The third heavy-hole miniband of a GaAs/AlGaAs superlattice with five layers in 13.5 nm

At zero in-plane momentum, a heavy hole's envelope u(z) has H = −(d/dz) p (d/dz) + V, with p = (38.1/m) meV nm² for a relative mass m. These model layers repeat without end:

layer | material | d (nm) | V (meV) | m
1 | Al0.3Ga0.7As | 2 | 150 | 0.38
2 | GaAs | 4 | 0 | 0.35
3 | Al0.1Ga0.9As | 1 | 50 | 0.36
4 | Al0.3Ga0.7As | 1.5 | 150 | 0.38
5 | GaAs | 5 | 0 | 0.35

Enclose miniband 3 for all Bloch vectors, in meV.

All bounds are rounded outwards (lower ones down, upper ones up). Widths, gaps and percentages come from the printed bounds.

A free (Neumann) cut lets u jump, so it can only lower the levels. A hard (Dirichlet) one forces u = 0, and can only raise them. Neither leaves any dependence on the Bloch vector. Cutting all five interfaces leaves boxes with levels V + p(jπ/d)², from j = 0 if free and j = 1 if hard. Here p ≈ 100.26, 108.86, 105.83, 100.26, 108.86 and pπ²/d² ≈ 247.4, 67.15, 1045, 439.8, 42.98. Rounded outwards, the free levels start 0, 0, 42, 50 and the hard ones 43, 68, 172, 269.

Cutting through the middles of layers 1 and 4 leaves two wells.

between layers | lowest free levels ≥ | lowest hard levels ≤
1 and 4 | 24.7, 88.4 | 29.9, 115.4
4 and 1 | 20.0, 76.9, 162.6 | 26.3, 104.6, 233.1

Sorted, these put miniband 3 in [76.9, 104.6] and miniband 4 above 88.4, which doesn't separate them.

Each level is certified by a count. A layer's solution with end values u and w gives ⟨H − E⟩ = a(u² + w²) − 2buw, where q = √(|E − V|/p), a = pq cot qd and b = pq/sin qd (hyperbolic if E < V). Adding these forms gives an exact Schur complement, a cyclic matrix in which neighbouring interfaces couple by −b (the last by +b if u is antiperiodic). So the levels below E number Σ ⌊qd/π⌋, over layers with E > V, plus that matrix's negative pivots (Wittrick–Williams).

By Floquet theory the bottom of miniband 3 is the third periodic level. At E = 81.5, with p and q unrounded in the later columns:

layer | E − V | q | qd | a | b
1 | −68.5 | 0.8266 | 1.653 | 89.18 | 32.94
2 | 81.5 | 0.8653 | 3.461 | 284.73 | −299.90
3 | 31.5 | 0.5456 | 0.546 | 95.12 | 111.27
4 | −68.5 | 0.8266 | 1.240 | 98.03 | 52.36
5 | 81.5 | 0.8653 | 4.326 | 38.28 | −101.67

From the interface before layer 1, the diagonal is 127.46, 373.91, 379.85, 193.15, 136.31 and the corner entry 101.67. These rounded entries have pivots 127, 365, 134, 101, 0.69, of the same signs as the exact ones, so the count is 2 + 0 = 2 and the bottom is above 81.5.

The top of miniband 3 is the third antiperiodic level. At E = 88.7:

layer | E − V | q | qd | a | b
1 | −61.3 | 0.7819 | 1.564 | 85.58 | 34.33
2 | 88.7 | 0.9027 | 3.611 | 193.86 | −217.35
3 | 38.7 | 0.6047 | 0.605 | 92.61 | 112.57
4 | −61.3 | 0.7819 | 1.173 | 95.01 | 53.66
5 | 88.7 | 0.9027 | 4.513 | 19.82 | −100.24

From the interface before layer 1, the diagonal is 105.40, 279.44, 286.47, 187.62, 114.83 and the corner entry −100.24. These rounded entries have pivots 105, 268, 110, 72.8, −0.59, of the same signs as the exact ones, so the count is 2 + 1 = 3 and the top is below 88.7.

Bisecting on the same count gives the levels for each choice of cut:

cut at | bottom ≥ | top ≤ | excess over the last row's width | time
every interface | 42 | 172 | 1749% | –
every barrier | 76.9 | 104.6 | 294% | 0.3 s
middle of layer 1 only | 80.86 | 90.80 | 41% | 74 ms on average
middle of layer 2 only | 31.9 | 95.5 | 805% | –
middle of layer 3 only | 81.40 | 89.13 | 10% | –
middle of layer 4 only | 79.9 | 94.3 | 105% | –
middle of layer 5 only | 28.6 | 88.8 | 756% | –
no cut | 81.58 | 88.61 | – | 56 ms

The free cut in layer 4 loses about 1.7 at the bottom. Adding γu² just after it and subtracting γu² just before it changes nothing in the uncut crystal, but makes the bound 81.09 at γ = 13, 81.58 at γ = 26 and 77.62 at γ = 53 meV nm. These γ are chosen from the uncut crystal's edge state, as about half, once and twice its p(du/dz)/u ≈ 26.3 there.

With no cut, the bottom is also at most 81.59 and the top at least 88.60, so the width lies in [7.01, 7.03]. Miniband 2 ends in [28.66, 28.67], so the gap below lies in [52.91, 52.93]. Miniband 4 starts in [99.76, 99.77], so the gap above lies in [11.15, 11.17].